Jaynes–Cummings–Hubbard model on the kagome bilayer at filling 1

Each site of the infinite kagome bilayer (one layer directly above the other) holds any number of photons a, and one two-level atom with lowering operator σ, so that n = a†a + σ†σ counts excitations. A site has 4 in-plane bonds and 1 interlayer bond.
H = −Σ_in-plane K_ij − 2 Σ_interlayer K_ij + Σ u_i, with K_ij = a_i†a_j + h.c. and u = −12σ†σ − 12(a†σ + σ†a).
Bound e, the lowest energy per site at mean density ⟨n⟩ = 1.

Bounds and percentage ranges are rounded outwards (lower ends down, upper ends up). Gaps and other percentages come from the printed numbers.

Anderson's bound writes H as a sum of overlapping cluster Hamiltonians h, each at least its lowest level. A chemical potential handles the density: replacing u by v = u + 12n shifts e by 12. Each h conserves N = Σ n, so small N can be diagonalized (levels at or near the minimum are rounded down, to certified floors). For the tail of large N, h is bounded by a sum of one-site floors, since ±K_ij ≤ n_i + n_j, and a tangent to the lower polariton, −6 − √(36 + 144n), gives u ≥ −625/38 − (72/19)n.
An in-plane bond has h = −K₁₂ + (1/6)(v₁ + v₂). On |σ, σ⟩, |a, σ⟩, |a, a⟩, |aσ, 0⟩, |a², 0⟩ (symmetrized) it is [0, −2√2, 0, 0, 0; −2√2, 2, −2√2, −1, 0; 0, −2√2, 4, 0, −2; 0, −1, 0, 2, −2√2; 0, 0, −2, −2√2, 4]. For N = 0…7 the lowest levels are 0, −1.562, −2.7555, −2.725, −2.517, −2.206, −1.823, −1.389. For whole n the floor is (7/19)n − 625/228 ≥ 0.36n − 625/228 on each end, so h ≥ 0.36N − 625/114, which is at least −2.6025 from N = 8 on.
An interlayer bond has 2 times the h of an in-plane bond.
So e ≥ −12 + 2 × (−2.7555) + 1/2 × (−5.511) ≥ −20.267.

Trial states bound e from above. The best Gutzwiller product of one-site states that was found has probabilities P(0), P(1), … ≈ 0.041, 0.918, 0.040, 0.001, <0.001, … with |⟨a⟩| = 0.33 and |⟨σ⟩| = 0.25. From its unrounded amplitudes, on-site energy −18.7954 and hopping −0.6525 give e ≤ −19.447. Products of clusters of 2 sites, holding all the interlayer bonds, give −19.519. Those of 4 sites, holding 1/4 of the in-plane bonds and all the interlayer bonds, give −19.542. A pair gas starts from n = 1 everywhere, each site in its lowest state, with energy −19.416. Exciting a bond to the normalized first-order correction to its two sites costs Δ = 14.87, with matrix element τ = 0.8378 and 1.676 on in-plane and interlayer bonds. Let ψ be the square root of a distribution that excites disjoint bonds with weight y² each, y = 0.054 and 0.11. As ψ ≥ 0 and no off-diagonal element of H is positive, other hops can be dropped, and a bond that is excited with probability w adds at most w(Δ − 2τ/y). The monomer–dimer recursion gives w ≥ 0.002791 and 0.01168. With 2 and 1/2 bonds per site that adds at most −0.181, so e ≤ −19.597.

In the table, a cluster's bonds first have equal weights within a class, each with its share of its ends. Then each u, n and bond gets its own weight. The chemical potential is optimized for every entry. Sectors up to the listed N (lower for a row's smaller clusters) are certified one by one, on symmetric states, which hold the lowest level by Perron–Frobenius. Gaps from the reweighted bounds to −19.597 are relative to T = 0.351, the size of the retained hopping energy in the pair gas.
clusters | sites | N ≤ | states in the largest sector | e ≥ (equal) | e ≥ (reweighted) | gap | seconds
bonds | 2, 2 | 18 | 37 | −20.267 | −20.267 | 191% | 0.2
pairs of adjacent bonds of one class + interlayer bonds | 3, 2 | 13 | 352 | −20.126 | −20.107 | 145% | 1
triangles + interlayer bonds | 3, 2 | 13 | 126 | −20.100 | −20.100 | 143% | 0.5
4-rings | 4 | 16 | 2776 | −19.968 | −19.968 | 106% | 0.8

At the optimum the 4-site cluster has N = 4. Thus −19.968 ≤ e ≤ −19.597, and the Gutzwiller bound is too high by 42% to 149% of T.

With the hopping scaled by s, using reweighted 4-rings:
s | e ≥ | Gutzwiller e ≤
1/4 | −19.447 | −19.416
1/2 | −19.540 | −19.416
3/4 | −19.707 | −19.416
5/4 | −20.348 | −19.770
3/2 | −20.862 | −20.322
2 | −22.265 | −21.830
As e is concave in s, the true hopping energy at s = 1 is at least (−20.862 + 19.597)/0.5 = −2.53 and at most (−19.597 + 19.447)/0.75 = −0.2.